Bottom of the lowest band, from local energies, in a tetragonal lattice with space group P4/m

A particle in the infinite continuum has H = −∇² + V, where

V = 2 C₁ − 1.5 C₂
C₁ = cos x cos z + cos y cos z
C₂ = cos(2x + y) + cos(x − 2y)

The coordinates are the phases bᵢ·r of the cell's reciprocal basis, so ∇² = ∂x² + ∂y² + 1.5∂z², with energies in units of ħ²b₁²/2m. Reciprocal vectors G = (h, j, l) have integer entries, and |G|² = h² + j² + 1.5l². Bound the least energy E₀, which is measured from V's mean.

Bounds are rounded outwards (lower ones down, upper ones up). Percentages come from the printed numbers.

Term by term, V ≥ v = −(2×2 + 1.5×2) = −7. To improve on E₀ ≥ −7, write H = (∇ + ∇S)†·(∇ + ∇S) + ε, with S real and periodic. Here ε = V + ∇²S − |∇S|² is the local energy of exp(−S). The first term is nonnegative and annihilates exp(−S), so min ε ≤ E₀ ≤ max ε (Barta).

Build S from C₁ and C₂. Each symmetrized wave C below has −∇²C = tC, so its coefficient in ∇Cᵢ·∇Cⱼ is that in CᵢCⱼ times (tᵢ + tⱼ − t)/2.

wave | t | size at most
C₁ | 2.5 | 2
C₂ | 5 | 2
C₃ = cos x cos y | 2 | 1
C₄ = cos x cos y cos z | 3.5 | 1
C₅ = cos 2x + cos 2y | 4 | 2
C₆ = cos 2x cos z + cos 2y cos z | 5.5 | 2
C₇ = cos 2z | 6 | 1
C₈ = cos x cos y cos 2z | 8 | 1
C₉ = cos 2x cos 2y cos z | 9.5 | 1
C₁₀ = cos(3x − y) + cos(x + 3y) | 10 | 2
C₁₁ = cos 2x cos 2z + cos 2y cos 2z | 10 | 2
C₁₂ = cos(3x + y) cos z + cos(x − 3y) cos z | 11.5 | 2
C₁₃ = cos(4x + 2y) + cos(2x − 4y) | 20 | 2

C₁² = 1/2 + C₃ + (1/4) C₅ + (1/2) C₇ + C₈ + (1/4) C₁₁, so |∇C₁|² = 5/4 + (3/2) C₃ + (1/8) C₅ − (1/4) C₇ − (3/2) C₈ − (5/8) C₁₁
C₁C₂ = C₄ + (1/2) C₆ + C₉ + (1/2) C₁₂, so ∇C₁·∇C₂ = 2 C₄ + (1/2) C₆ − C₉ − C₁₂
C₂² = 1 + C₁₀ + (1/2) C₁₃, so |∇C₂|² = 5 − (5/2) C₁₃

For S = s₁C₁ + s₂C₂, ε has mean −1.25 s₁² − 5 s₂², and its terms include C₁ times 2 − 2.5 s₁ and C₂ times −1.5 − 5 s₂.

The coefficients 0.8 and −0.3 would make ∇²S cancel V. Tuned for a term-by-term estimate, S = 0.12 C₁ − 0.3 C₂ gives
ε = −0.468 + 1.7 C₁ − 0.0216 C₃ + 0.144 C₄ − 0.0018 C₅ + 0.036 C₆ + 0.0036 C₇ + 0.0216 C₈ − 0.072 C₉ + 0.009 C₁₁ − 0.072 C₁₂ + 0.225 C₁₃.
The waves add up to at most 4.351 in size, so E₀ ≥ −4.82.

Tuned for the true minimum, S = 0.52 C₁ − 0.24 C₂ gives
ε = −0.626 + 0.7 C₁ − 0.3 C₂ − 0.4056 C₃ + 0.4992 C₄ − 0.0338 C₅ + 0.1248 C₆ + 0.0676 C₇ + 0.4056 C₈ − 0.2496 C₉ + 0.169 C₁₁ − 0.2496 C₁₂ + 0.144 C₁₃.
Subdivision proves −2.62 ≤ ε ≤ 2.1 everywhere.

Since min ε is concave in S, it can be maximized numerically, and then proved by subdivision. The listed waves join S in order of their terms' sizes in the last ε above. The shortfall is measured from the upper end of −1.756 ≤ E₀ ≤ −1.755, which Ritz's method and a Schur complement give in 561 fully symmetric functions (the ground state is positive, so it has that symmetry).

waves in S | rounded coefficients of C₁, C₂ | E₀ ≥ | relative shortfall | time
C₁ and C₂ | 0.52, −0.24 | −2.619 | 49% | 0.1 s
+ C₄, C₁₂ | 0.48, −0.31 | −2.420 | 38% | 0.2 s
+ C₃, C₈, C₁₁ | 0.60, −0.18 | −2.169 | 24% | 0.7 s
+ C₅, C₆, C₇, C₉, C₁₀, C₁₃ | 0.56, −0.20 | −2.042 | 16% | 0.6 s
+ 13 more from the previous row's ε | 0.72, −0.21 | −1.864 | 6.2% | 0.8 s

Add one wave to C₁ and C₂ and optimize again, for six of the eleven others. C₃ with a rounded coefficient of −0.35 gives E₀ ≥ −2.453 (removing 19% of the shortfall), C₈ with 0.040 gives −2.529 (10%), C₁₁ with 0.042 gives −2.460 (18%), C₁₂ with −0.052 gives −2.438 (21%) and C₁₃ with 0.0087 gives −2.495 (14%). C₄ removes little or nothing.

Second-order perturbation theory gives −2²×(1/2)/2.5 − 1.5²×1/5 ≈ −1.250, which is provably too high, by about 29% of |E₀|.